Temple's inequality by Wick ordering in two dimensions

(a) A particle in two dimensions has H = −∇² + V with V = x⁴/10 + y⁴/10 − xy²/4 + x² + 4y² (ħ²/2m = 1). E₀ is its lowest energy. Enclose E₀ from the mean and variance of H in a Gaussian.
(b) As in (a), with V = x⁴/10 + y⁴/2 − xy²/4 + x² + 4y².

Bounds are rounded outwards (lower ones down, upper ones up), and energy variances are rounded up. Gaps and percentages come from the rounded numbers as printed.

(a) The ground state is unchanged by every reversal of coordinates that keeps V; let E₁ be the next such level. With V₀ = x² + 4y²,
  V − V₀ = (1/10)(x² − 5/4)² + (1/10)(y² − 5x/4)² + 3x²/32 − 5/32
V₀'s first such excited state is the one that grows as x times its Gaussian, at 1 + 2 + 2 = 5, so E₁ ≥ 5 − 5/32 > 24/5 = ρ. If E₁ ≥ ρ, then (H − E₀)(H − ρ) ≥ 0, so a state of mean energy η < ρ and variance σ² gives Temple's bounds η − σ²/(ρ − η) ≤ E₀ ≤ η.

If a Gaussian φ² gives x the variance α, the Wick powers :x²: = x² − α, :x³: = x³ − 3αx and :x⁴: = x⁴ − 6αx² + 3α² are orthogonal, with ⟨(:xⁿ:)²⟩ = n!αⁿ. Mixed powers are their products. In them, the constant term of Hφ/φ is η and the rest gives σ².

Take φ = e^(−x²/2 − y²), with variances (1/2, 1/4). Then
  Hφ/φ = x⁴/10 + y⁴/10 − xy²/4 + 3
    = (1/10):x⁴: + (1/10):y⁴: − (1/4):xy²: + (3/10):x²: + (3/20):y²: − (1/16):x: + 99/32
  σ² = (1/10)²(3/2) + (1/10)²(3/32) + (1/4)²(1/16) + (3/10)²(1/2) + (3/20)²(1/8) + (1/16)²(1/2) ≤ 0.0697
with 65% of that from :x²:. So η = 99/32 and E₀ ≥ 99/32 − 0.0697/(24/5 − 99/32) > 3.052.

So 3.052 ≤ E₀ ≤ 3.094, a gap of 1.4% of the zero-point energy. Numerically (uncertified) E₀ ≈ 3.0826. On the same scale the lower bound misses it by 0.99%, and the upper by 0.37%.

(b) With V₀ = x² + 4y²,
  V − V₀ = (1/10)(x² − 5y²/4)² + (11/32)(y² − 4/11)² + (1/4)(xy − y/2)² + 3y²/16 − 1/22
V₀'s first such excited state is the one that grows as x times its Gaussian, at 1 + 2 + 2 = 5, so E₁ ≥ 5 − 1/22 > 49/10 = ρ.

Take φ = e^(−x²/2 − y²), with variances (1/2, 1/4). Then
  Hφ/φ = x⁴/10 + y⁴/2 − xy²/4 + 3
    = (1/10):x⁴: + (1/2):y⁴: − (1/4):xy²: + (3/10):x²: + (3/4):y²: − (1/16):x: + 507/160
  σ² = (1/10)²(3/2) + (1/2)²(3/32) + (1/4)²(1/16) + (3/10)²(1/2) + (3/4)²(1/8) + (1/16)²(1/2) ≤ 0.16
with 44% of that from :y²:. So η = 507/160 and E₀ ≥ 507/160 − 0.16/(49/10 − 507/160) > 3.0763.

Take φ = e^(−11x²/20 − 11y²/10), with variances (5/11, 5/22). Then
  Hφ/φ = x⁴/10 + y⁴/2 − xy²/4 − 21x²/100 − 21y²/25 + 33/10
    = (1/10):x⁴: + (1/2):y⁴: − (1/4):xy²: + (69/1100):x²: − (87/550):y²: − (5/88):x: + 15261/4840
  σ² = (1/10)²(15000/14641) + (1/2)²(1875/29282) + (1/4)²(125/2662) + (69/1100)²(50/121) + (87/550)²(25/242) + (5/88)²(5/11) ≤ 0.0349
with 46% of that from :y⁴:. So η = 15261/4840 and E₀ ≥ 15261/4840 − 0.0349/(49/10 − 15261/4840) > 3.1331.

So 3.1331 ≤ E₀ ≤ 3.1531, a gap of 0.63% of the zero-point energy. Numerically (uncertified) E₀ ≈ 3.14976. On the same scale the lower bounds 3.0763 and 3.1331 miss it by 2.3% and 0.53%, and the upper bounds 3.1688 and 3.1531 by 0.60% and 0.11%.